16 bosons with Coulomb and harmonic forces in 2D

In the 2D continuum (ħ = 1), 16 bosons have H = Σ pᵢ²/2 + Σ (−1/rᵢⱼ + 2rᵢⱼ²), with 120 pairs. Bound the lowest energy E at zero total momentum.

Final and intermediate bounds are rounded outwards (lower ones down, upper ones up), with their coefficients rounded in the safe direction. Gaps come from the printed numbers.

1. Hall and Post's identity. At zero total momentum Σ pᵢ² = Σ (pᵢ − pⱼ)²/16, so H is 1/8 of a sum over pairs of h = −∇² − 8/r + 16r².

2. A Coulomb envelope. Positive powers of r are convex in 1/r, so they lie above their tangents, and −∇² − g/r ≥ −g²/(2ℓ + 1)² at angular momentum ℓ.
Touching at r = 0.06, h ≥ −∇² + 0.1728 − 8.006912/r ≥ 0.1728 − 8.006912²/1 ≥ −63.94.
So E ≥ 15(−63.94) = −959.1.

3. Local energies. If φu > 0 and Q = r(h − ε)(φu)/φ ≥ 0, then h ≥ ε at that angular momentum, by Barta's inequality. The polynomial u is the series solution of Q = 0, cut off and rounded down.
ε = −86, φ = exp(−8.1r − r²): Q = −ru″ − (1 − 16.2r − 4r²)u′ + (0.1 + 24.39r − 32.4r² + 12r³)u.
Then u = 1 + 0.1r gives Q ≥ 26.0r − 29.6r² + 8.76r³ + 1.2r⁴ ≥ 0, as 29.6² ≤ 4·26.0·8.76.
ε = −64.2, φ = exp(−8.1r − r²): Q = −ru″ − (1 − 16.2r − 4r²)u′ + (0.1 + 2.59r − 32.4r² + 12r³)u.
Then u = 1 + 0.1r + 1.05r² gives Q ≥ 0.02r + 2.384r² + 19.87r³ − 32.82r⁴ + 12.6r⁵ ≥ r²(r − 1.35)²(1.2 + 12.6r), term by term.
ε = −63.93, φ = exp(−8.1r − r²): Q = −ru″ − (1 − 16.2r − 4r²)u′ + (0.1 + 2.32r − 32.4r² + 12r³)u.
Then u = 1 + 0.1r + 0.987r² + 0.0343r³ gives Q ≥ 0.002r + 0.0008r² + 20.61r³ − 30.29r⁴ + 10.73r⁵ + 0.4116r⁶ ≥ r³(r − 1.32)²(11.81 + 0.4116r), term by term.
The first polynomial gives E ≥ 15(−86) = −1290, and the last E ≥ 15(−63.93) ≥ −959.0.

4. A trial state. With all 16 in exp(−r²/2), the relative motion has the oscillator energy 15, half of it kinetic, and Σ⟨1/rᵢⱼ⟩ = 120·√(π/2) ≥ 150.39 and Σ⟨rᵢⱼ²⟩ = 120·2 = 240.

5. The upper bound. Stretching that state by t gives ⟨H⟩ ≤ 15/(2t²) − 150.39/t + 480t². At t = 0.1, E ≤ −749.1.

Result: −959.0 ≤ E ≤ −749.1. Relative to the trial state's kinetic energy, (15/2)/0.1² = 750, the gaps are 28.0% (Coulomb envelope), 72.1% (first polynomial) and 28.0% (last polynomial). The pair's numerical solution, which guided each ε, would give −954.4 (uncertified).

Second case. 16 bosons have H = Σ pᵢ²/2 + Σ (−1/rᵢⱼ + 8rᵢⱼ²), with 120 pairs.

1. Hall and Post's identity. At zero total momentum Σ pᵢ² = Σ (pᵢ − pⱼ)²/16, so H is 1/8 of a sum over pairs of h = −∇² − 8/r + 64r².

2. A Coulomb envelope.
Touching at r = 0.06, h ≥ −∇² + 0.6912 − 8.027648/r ≥ 0.6912 − 8.027648²/1 ≥ −63.76.
So E ≥ 15(−63.76) = −956.4.

3. Local energies.
ε = −82, φ = exp(−8.1r − 2r²): Q = −ru″ − (1 − 16.2r − 8r²)u′ + (0.1 + 24.39r − 64.8r² + 48r³)u.
Then u = 1 + 0.1r gives Q ≥ 26.0r − 61.6r² + 41.5r³ + 4.8r⁴ ≥ 0, as 61.6² ≤ 4·26.0·41.5.
ε = −62.83, φ = exp(−8.6r − 2r²): Q = −ru″ − (1 − 17.2r − 8r²)u′ + (0.6 − 3.13r − 68.8r² + 48r³)u.
Then u = 1 + 0.6r + 1.887r² gives Q ≥ 0.002r + 0.167r² + 31.005r³ − 101.03r⁴ + 90.576r⁵ ≥ 0, as 101.03² ≤ 4·31.005·90.576.
The first polynomial gives E ≥ 15(−82) = −1230, and the last E ≥ 15(−62.83) ≥ −942.5.

4. A trial state. As in the last case.

5. The upper bound. Stretching that state by t gives ⟨H⟩ ≤ 15/(2t²) − 150.39/t + 1920t². At t = 0.097, E ≤ −735.2.

Result: −942.5 ≤ E ≤ −735.2. Relative to the trial state's kinetic energy, (15/2)/0.097² ≈ 797, the gaps are 27.8% (Coulomb envelope), 62.1% (first polynomial) and 26.0% (last polynomial). The pair's numerical solution would give −938.5 (uncertified).